Bottom of the lowest band, from local energies, in a hexagonal lattice with plane group p31m

A particle in the infinite continuum has H = −∇² + V, where

V = −2.5 C₁ + 1.5 C₂ + 1.5 C₃
C₁ = cos x + cos y + cos(x − y)
C₂ = sin(2x − y) − sin(x − 2y) − sin(x + y)
C₃ = cos 3x + cos 3y + cos(3x − 3y)

The coordinates are the phases bᵢ·r of the cell's reciprocal basis, so ∇² = ∂x² + ∂x∂y + ∂y², with energies in units of ħ²b₁²/2m. Reciprocal vectors G = (h, j) have integer entries, and |G|² = h² + hj + j². Bound the least energy E₀, which is measured from V's mean.

Bounds are rounded outwards (lower ones down, upper ones up). Percentages come from the printed numbers.

Term by term V ≥ −(2.5×3 + 1.5×3 + 1.5×3) = −16.5, and subdividing the cell proves V ≥ v = −7.84. To improve on E₀ ≥ −7.84, write H = (∇ + ∇S)†·(∇ + ∇S) + ε, with S real and periodic. Here ε = V + ∇²S − |∇S|² is the local energy of exp(−S). The first term is nonnegative and annihilates exp(−S), so min ε ≤ E₀ ≤ max ε (Barta).

Build S from C₁, C₂ and C₃. Each symmetrized wave C below has −∇²C = tC, so its coefficient in ∇Cᵢ·∇Cⱼ is that in CᵢCⱼ times (tᵢ + tⱼ − t)/2.

wave | t | size at most
C₁ | 1 | 3
C₂ | 3 | 3
C₃ | 9 | 3
C₄ = cos(2x − y) + cos(x − 2y) + cos(x + y) | 3 | 3
C₅ = cos 2x + cos 2y + cos(2x − 2y) | 4 | 3
C₆ = cos(3x − 2y) + cos(3x − y) + cos(2x − 3y) + cos(2x + y) + cos(x − 3y) + cos(x + 2y) | 7 | 6
C₇ = sin(3x − 2y) + sin(3x − y) − sin(2x − 3y) − sin(2x + y) − sin(x − 3y) − sin(x + 2y) | 7 | 6
C₈ = cos(4x − 2y) + cos(2x − 4y) + cos(2x + 2y) | 12 | 3
C₉ = sin(4x − 2y) − sin(2x − 4y) − sin(2x + 2y) | 12 | 3
C₁₀ = cos(4x − 3y) + cos(4x − y) + cos(3x − 4y) + cos(3x + y) + cos(x − 4y) + cos(x + 3y) | 13 | 6
C₁₁ = cos 4x + cos 4y + cos(4x − 4y) | 16 | 3
C₁₂ = sin(5x − 4y) + sin(5x − y) − sin(4x − 5y) − sin(4x + y) − sin(x − 5y) − sin(x + 4y) | 21 | 6
C₁₃ = cos(6x − 3y) + cos(3x − 6y) + cos(3x + 3y) | 27 | 3
C₁₄ = cos 6x + cos 6y + cos(6x − 6y) | 36 | 3

C₁² = 3/2 + C₁ + C₄ + (1/2) C₅, so |∇C₁|² = 3/2 + (1/2) C₁ − (1/2) C₄ − (1/2) C₅
C₁C₂ = (1/2) C₇, so ∇C₁·∇C₂ = −(3/4) C₇
C₁C₃ = (1/2) C₅ + (1/2) C₆ + (1/2) C₁₀ + (1/2) C₁₁, so ∇C₁·∇C₃ = (3/2) C₅ + (3/4) C₆ − (3/4) C₁₀ − (3/2) C₁₁
C₂² = 3/2 − C₄ + C₃ − (1/2) C₈, so |∇C₂|² = 9/2 − (3/2) C₄ − (3/2) C₃ + (3/2) C₈
C₂C₃ = C₂ − C₉ + (1/2) C₁₂, so ∇C₂·∇C₃ = (9/2) C₂ − (9/4) C₁₂
C₃² = 3/2 + C₃ + C₁₃ + (1/2) C₁₄, so |∇C₃|² = 27/2 + (9/2) C₃ − (9/2) C₁₃ − (9/2) C₁₄

For S = s₁C₁ + s₂C₂ + s₃C₃, ε has mean −1.5 s₁² − 4.5 s₂² − 13.5 s₃², and its terms include C₁ times −2.5 − s₁ − 0.5 s₁², C₂ times 1.5 − 3 s₂ − 9 s₂s₃ and C₃ times 1.5 − 9 s₃ + 1.5 s₂² − 4.5 s₃².

The coefficients −2.5, 0.5 and 1/6 would make ∇²S cancel V. Tuned for a term-by-term estimate, S = 0.3 C₂ + 0.17 C₃ gives
ε = −0.79515 − 2.5 C₁ + 0.141 C₂ − 0.02505 C₃ + 0.135 C₄ − 0.135 C₈ + 0.2295 C₁₂ + 0.13005 C₁₃ + 0.13005 C₁₄.
The waves add up to at most 10.966 in size, so E₀ ≥ −11.77, which is no better than v.

Tuned for the true minimum, S = −0.55 C₁ + 0.22 C₂ + 0.13 C₃ gives
ε = −0.8997 − 2.10125 C₁ + 0.5826 C₂ + 0.32655 C₃ + 0.22385 C₄ + 0.36575 C₅ + 0.10725 C₆ − 0.1815 C₇ − 0.0726 C₈ − 0.10725 C₁₀ − 0.2145 C₁₁ + 0.1287 C₁₂ + 0.07605 C₁₃ + 0.07605 C₁₄.
Subdivision proves −5.25 ≤ ε ≤ 4.0 everywhere.

Since min ε is concave in S, it can be maximized numerically, and then proved by subdivision. The listed waves join S in order of their terms' sizes in the last ε above. The shortfall is measured from the upper end of −4.78268 ≤ E₀ ≤ −4.78267, which Ritz's method and a Schur complement give in 453 fully symmetric functions (the ground state is positive, so it has that symmetry).

waves in S | rounded coefficients of C₁, C₂, C₃ | E₀ ≥ | relative shortfall | time
C₁, C₂ and C₃ | −0.55, 0.22, 0.12 | −5.229 | 9.3% | 42 ms
+ C₅, C₇ | −1.00, 0.17, 0.072 | −5.013 | 4.8% | 67 ms
+ C₄, C₆, C₁₂ | −1.2, 0.20, 0.09 | −4.894 | 2.3% | 0.1 s
+ C₈, C₉, C₁₀, C₁₁, C₁₃, C₁₄ | −1.3, 0.23, 0.07 | −4.806 | 0.49% | 0.4 s
+ 14 more from the previous row's ε | −1.3, 0.25, 0.08 | −4.7875 | 0.10% | 3.5 s

Add one wave to C₁, C₂ and C₃ and optimize again, for six of the eleven others. C₄ with a rounded coefficient of 0.23 gives E₀ ≥ −5.028 (removing 45% of the shortfall), C₅ with 0.20 gives −5.038 (43%), C₆ with 0.023 gives −5.109 (27%), C₇ with 0.015 gives −5.179 (11%) and C₁₂ with 0.0041 gives −5.148 (18%). C₁₀ removes little or nothing.

Second-order perturbation theory gives −2.5²×(3/2)/1 − 1.5²×(3/2)/3 − 1.5²×(3/2)/9 ≈ −10.88, which is provably too low, by about 127% of |E₀|.